A ground-state bootstrap for a spin-½ chain with XZX, XX, YY and ZZ terms

Each site n ∈ ℤ has a spin ½, with Pauli matrices Xₙ, Yₙ, Zₙ, and

H = Σₙ [XₙZₙ₊₁Xₙ₊₂ + 0.5 XₙXₙ₊₁ − 0.5 YₙYₙ₊₁ − ZₙZₙ₊₁].

Without a trial state, bound ⟨YₙYₙ₊₁⟩ and the energy per site, e, in every translation-invariant ground state.

Bounds are rounded outwards (lower ones down, upper ones up). Widths and percentages come from the printed bounds.

A ground state is stationary and no local operator A can lower its energy, so ⟨[H, A]⟩ = 0 and ⟨A†[H, A]⟩ ≥ 0. Here

[H, Xₙ] = 2i(0.5Yₙ₋₁Zₙ − Zₙ₋₁Yₙ − YₙZₙ₊₁ + 0.5ZₙYₙ₊₁ + Xₙ₋₁YₙXₙ₊₁),
[H, Yₙ] = 2i(0.5Xₙ₋₁Zₙ + Zₙ₋₁Xₙ + XₙZₙ₊₁ + 0.5ZₙXₙ₊₁ + Xₙ₋₂Zₙ₋₁Zₙ − Xₙ₋₁XₙXₙ₊₁ + ZₙZₙ₊₁Xₙ₊₂),
[H, Zₙ] = 2i(−0.5Xₙ₋₁Yₙ − 0.5Yₙ₋₁Xₙ − 0.5XₙYₙ₊₁ − 0.5YₙXₙ₊₁ − Xₙ₋₂Zₙ₋₁Yₙ − YₙZₙ₊₁Xₙ₊₂).

A semidefinite program over locally translation-invariant density matrices on four spins gives only ⟨YₙYₙ₊₁⟩ ≥ −1. Each line adds one equation, or the real part of one inequality, rescaled and with its strings translated to the origin. It was picked for its gain and brevity, from up to 12 violated ones tried at that step. Its value at the previous optimum and the program's new bound follow. Any last steps that gained almost nothing are left out.
- A = Y₂ + 2iX₁Z₂ − 2iZ₁X₂: ⟨X₁X₂ − 10Y₁Y₂ − 14Z₁Z₂ − 2X₁X₃ + 8Y₁Y₃ + 4Z₁Z₃ + 11X₁Z₂X₃ − 4X₁Z₃X₄⟩ ≤ −2 (was 18.00), and now ⟨YₙYₙ₊₁⟩ ≥ −0.630.
- A = Z₁ + Z₂ + iY₁X₂: ⟨4X₁X₂ − 4Y₁Y₂ + X₁X₃ + Y₁Y₃ − 2X₁X₂Z₃ + 6X₁Z₂X₃ + 2X₁Z₂X₄⟩ ≤ −2 (was −0.40), and now ⟨YₙYₙ₊₁⟩ ≥ −0.616.
- A = X₁ − X₂ + Z₁X₂: ⟨4Z₁ − 10Y₁Y₂ − 14Z₁Z₂ + 5X₁Z₂X₃ + 2Y₁Y₂Z₃ − Y₁Z₂Y₃ + 2Z₁X₂X₃ + 2Z₁Y₂Y₃ + 4Z₁Z₂Z₃ − 2X₁Z₂Z₃X₄⟩ ≤ 0 (was 2.71), and now ⟨YₙYₙ₊₁⟩ ≥ −0.580.
- A = X₁ − 2X₂ − iZ₁Y₂: ⟨3X₁X₂ + 10Y₁Y₂ + 14Z₁Z₂ − Y₁Y₃ − 4Z₁Z₃ + 2X₁X₂Z₃ − 8X₁Z₂X₃⟩ ≥ 5 (was 3.07), and now ⟨YₙYₙ₊₁⟩ ≥ −0.563.

Starting afresh from ⟨YₙYₙ₊₁⟩ ≤ 1:
- A = 2Y₁ − iX₁Z₂ − iZ₁X₂: ⟨8X₁X₂ + 4Y₁Y₂ − 13Z₁Z₂ + 2X₁X₃ − 2Y₁Y₃ + 4Z₁Z₃ + 14X₁Z₂X₃ + 4X₁Z₂X₄⟩ ≤ −6 (was 2.00), and now ⟨YₙYₙ₊₁⟩ ≤ 0.940.
- A = X₁Y₂: ⟨2Z₁ − 2X₁X₂ + 2X₁X₂Z₃ + X₁Z₂X₃ + Y₁Z₂Y₃ − 2Z₁Y₂Y₃ + 2X₁Z₂Z₃X₄⟩ = 0 (was −0.32), and now ⟨YₙYₙ₊₁⟩ ≤ 0.937.

Starting afresh from e ≤ 1.415:
- A = Y₂ − 2iZ₁X₂: ⟨5X₁X₂ − 2Y₁Y₂ − 10Z₁Z₂ + 4Z₁Z₃ + 7X₁Z₂X₃⟩ ≤ −4 (was 16.02), and now e ≤ 0.057.
- A = Z₂ + 2iX₁Y₂ + 2iY₁X₂: ⟨13X₁X₂ − 13Y₁Y₂ − 12Z₁Z₂ + 2X₁X₃ + 2Y₁Y₃ − 16Z₁Z₃ − 4X₁X₂Z₃ + 18X₁Z₂X₃ + 4X₁Z₃X₄⟩ ≤ −4 (was 19.74), and now e ≤ −0.230.
- A = X₁Y₂: ⟨2Z₁ − 2X₁X₂ + 2X₁X₂Z₃ + X₁Z₂X₃ + Y₁Z₂Y₃ − 2Z₁Y₂Y₃ + 2X₁Z₂Z₃X₄⟩ = 0 (was 3.58), and now e ≤ −0.263.

The state may be averaged over complex conjugation and over the Pauli strings that commute with H, which settles many equations. With the remaining ones that fit the window (for single strings A within it), and the inequalities of all A on k adjacent spins, the bounds are as follows. Widths are those of e, relative to the estimate |e| ≈ 1.43404 from the trial state below.

spins | k | equations | ⟨YₙYₙ₊₁⟩ | e | width / |e| | time
3 | 1 | 0 | −1 to 1 | −1.869 to 0.168 | 142% | 0.07 s
4 | 2 | 2 | −0.383 to 0.886 | −1.503 to −0.549 | 67% | 0.08 s
5 | 3 | 12 | −0.048 to 0.681 | −1.475 to −0.969 | 35% | 0.6 s
6 | 3 | 56 | 0.003 to 0.627 | −1.475 to −1.013 | 32% | 5 s

A matrix-product state of bond dimension 32 has ⟨YₙYₙ₊₁⟩ = 0.5483 and proves e ≤ −1.43404. On six spins:

conditions | ⟨YₙYₙ₊₁⟩
equations only | −0.925 to 0.734
equations, k = 1 | −0.619 to 0.734
equations, k = 2 | −0.226 to 0.696
equations, k = 3 | 0.003 to 0.627
e ≤ −1.43404 only | 0.269 to 0.663
equations, k = 3, e ≤ −1.43404 | 0.376 to 0.576

The interval from commutators, of width 0.624, is 1.6 times wider than the one from the trial energy, of width 0.394. On six spins positivity alone gives e ≥ −1.475, and commutators add nothing to these digits. Without a trial state, the best bounds are 0.003 ≤ ⟨YₙYₙ₊₁⟩ ≤ 0.627 and −1.475 ≤ e ≤ −1.013. They come from the first table's row for six spins. The programs' certificates are not printed.